Josephson array at offset charge 1/2 on the breathing kagome lattice: moment bootstrap

On the infinite breathing kagome lattice (up and down triangles share corners), each site has a phase θ and an integer charge n = −i∂/∂θ. A site has 2 up bonds and 2 down bonds. With ν = n − 1/2 and θ_ij = θ_i − θ_j,
H = ½ Σ ν_i² + (1/8) Σ_⟨ij⟩ ν_i ν_j − 0.1 Σ_up cos θ_ij − 0.05 Σ_down cos θ_ij.
Bound the ground-state energy per site, e.

Bounds and proved ranges are rounded outwards (lower ends down, upper ends up). Gaps come from the rounded bounds.

A first lower bound is an uncertainty relation. Let C + iS = 0.1 Σ_up exp i(θ − θ_j) + 0.05 Σ_down exp i(θ − θ_j) around a site, so that C² + S² ≤ 0.09. For A = ν − i(4/3)S, A†A ≥ 0 reads ν² ≥ (4/3)C − (16/9)S². Using 2ν_i ν_j ≥ −ν_i² − ν_j², a site's energy is at least ¼ν² − ½C ≥ (4/9)C² − (1/6)C − 0.04, so e ≥ −0.056. Using instead ν² ≥ 1/4 and C ≤ 0.3 gives −0.0875.

Trial states give the upper bounds 0.0816 from a mean-field product with ⟨n⟩ = 0.50 and |⟨exp iθ⟩| = 0.58; 0.0677 from a product of clusters of 3 sites.

The bootstrap works with the moments of a large periodic lattice's ground state, which stays a ground state when averaged over the space group, complex conjugation, the global phase and (θ, ν) → (−θ, −ν). Let 1 be a neighbour of site 0 across an up bond and 2 be a neighbour across a down bond, and average over the choices. Products are Weyl-ordered. Then
e = ½⟨ν²⟩ + (1/8)⟨ν₀ν₁⟩ + (1/8)⟨ν₀ν₂⟩ − 0.1⟨cos(θ₀ − θ₁)⟩ − 0.05⟨cos(θ₀ − θ₂)⟩.
Minimizing this under constraints that the ground state obeys gives a lower bound. For any operators O, the matrix ⟨O†O′⟩ is positive (positivity), and ⟨[H, O]⟩ = 0 (stationarity). As no O can lower the energy, the matrix G(O, O′) = ½⟨O†[H, O′] + O′†[H, O]⟩ is positive too (stability). For example,
G(ν, ν) = 0.1⟨cos(θ₀ − θ₁)⟩ + 0.05⟨cos(θ₀ − θ₂)⟩
G(exp(iθ), exp(iθ)) = 1/2

The first rung is positivity for the operators 1, ν₀, and ν_j and exp ±iθ_0j for the 4 neighbours j of site 0. Later rungs add stationarity and stability, which grow with the moments in use, and these groups of operators (not counting any that the first rung has):
phases (27 operators): exp iθ within three steps
far (28 operators): ν and exp iθ_ij on bonds with an end within one step
two-step (28 operators): exp iθ_ik for two-step paths ijk that contain site 0
doubles (44 operators): exp 2iθ_ij on bonds at site 0, and exp ±i(θ_ji + θ_jk) for paths ijk that contain site 0
kicks (26 operators): exp iθ_i times 1, ν_i, ν_j or exp iθ_ij on the same bonds
currents (16 operators): ν_i exp ±iθ_ij there
integers: ⟨O†N(N − 1)O′⟩ is positive for phase factors O, as N = n₀ or n₀ + n_j is a whole number
Each dual certificate is checked in interval arithmetic. Its residual is controlled by a priori bounds from ⟨ν²⟩ ≤ 1.4, which holds because e is at most the energy of n = 0.

Each row keeps the earlier constraints. Where there was a choice, the first column shows the gap that each candidate would leave, and the best was taken. Gaps to 0.0677 are relative to the best trial state's gain over the state n = 0, which is 3/16 − 0.0677 = 0.1198.
gap if added | added | moments | largest matrix | e ≥ | gap | seconds (other candidates excluded)
– | first rung | 15 | 14 | −0.0240 | 77% | 0.01
phases 77%, far 74%, two-step 72%, doubles 68%, kicks 66%, currents 66%, integers 41%, stationarity 77%, stability 77% | integers | 97 | 14 | 0.0184 | 41% | 0.02
phases 41%, far 38%, two-step 38%, doubles 32%, kicks 25%, currents 24%, stationarity 41%, stability 41% | currents | 107 | 30 | 0.0384 | 24% | 0.03
phases 23%, far 19%, two-step 21%, doubles 22%, kicks 23%, stationarity 24%, stability 24% | far | 237 | 58 | 0.0454 | 19% | 0.08
phases 19%, two-step 18%, doubles 18%, kicks 18%, stationarity 19%, stability 19% | doubles | 509 | 102 | 0.0465 | 18% | 0.4
phases 17%, two-step 17%, kicks 17%, stationarity 18%, stability 18% | two-step | 849 | 126 | 0.0474 | 17% | 1
phases 17%, kicks 17%, stationarity 17%, stability 17% | stationarity | 849 | 126 | 0.0476 | 17% | 0.9
phases 17%, kicks 17%, stability 17% | stability | 2191 | 126 | 0.0477 | 17% | 13
phases 17%, kicks 17% | phases | 2205 | 126 | 0.0477 | 17% | 15
– | kicks | 2711 | 126 | 0.0477 | 17% | 23
The last rung has 153 stationarity equations. Its gap is 64% without integers, 21% without currents, 19% without far and still 17% without any one of doubles, two-step, stationarity, stability, phases or kicks.

Some optimal moments of the first and last rungs follow. They are uncertified, and quantities at an optimum use their unrounded values. Extremizing a moment on the last rung, with the energy held below the best trial state's, proves a range for it. A dash marks a first-rung moment that isn't in e, or a range that wasn't calculated.
moment | first rung | last rung | proved range
⟨ν²⟩ | 0.051 | 0.263 | 0.249 to 0.331
⟨cos(θ₀ − θ₁)⟩ | 0.31 | 0.44 | 0.12 to 0.52
⟨cos(θ₀ − θ₂)⟩ | 0.31 | 0.35 | 0.004 to 0.49
⟨ν₀ν₁⟩ | −0.013 | −0.100 | –
⟨cos(2θ₀ − 2θ₁)⟩ | – | 0.008 | –
In all, 0.0477 ≤ e ≤ 0.0677.

With integers, currents, far, doubles and two-step added, at other Josephson couplings:
factor | e ≥ | trial state's e | ⟨ν²⟩
1/4 | 0.087 | 0.102 | 0.249 to 0.292
1/2 | 0.075 | 0.094 | 0.249 to 0.311
2 | −0.020 | 0.007 | 0.24 to 0.45
4 | −0.182 | −0.149 | 0.26 to 0.63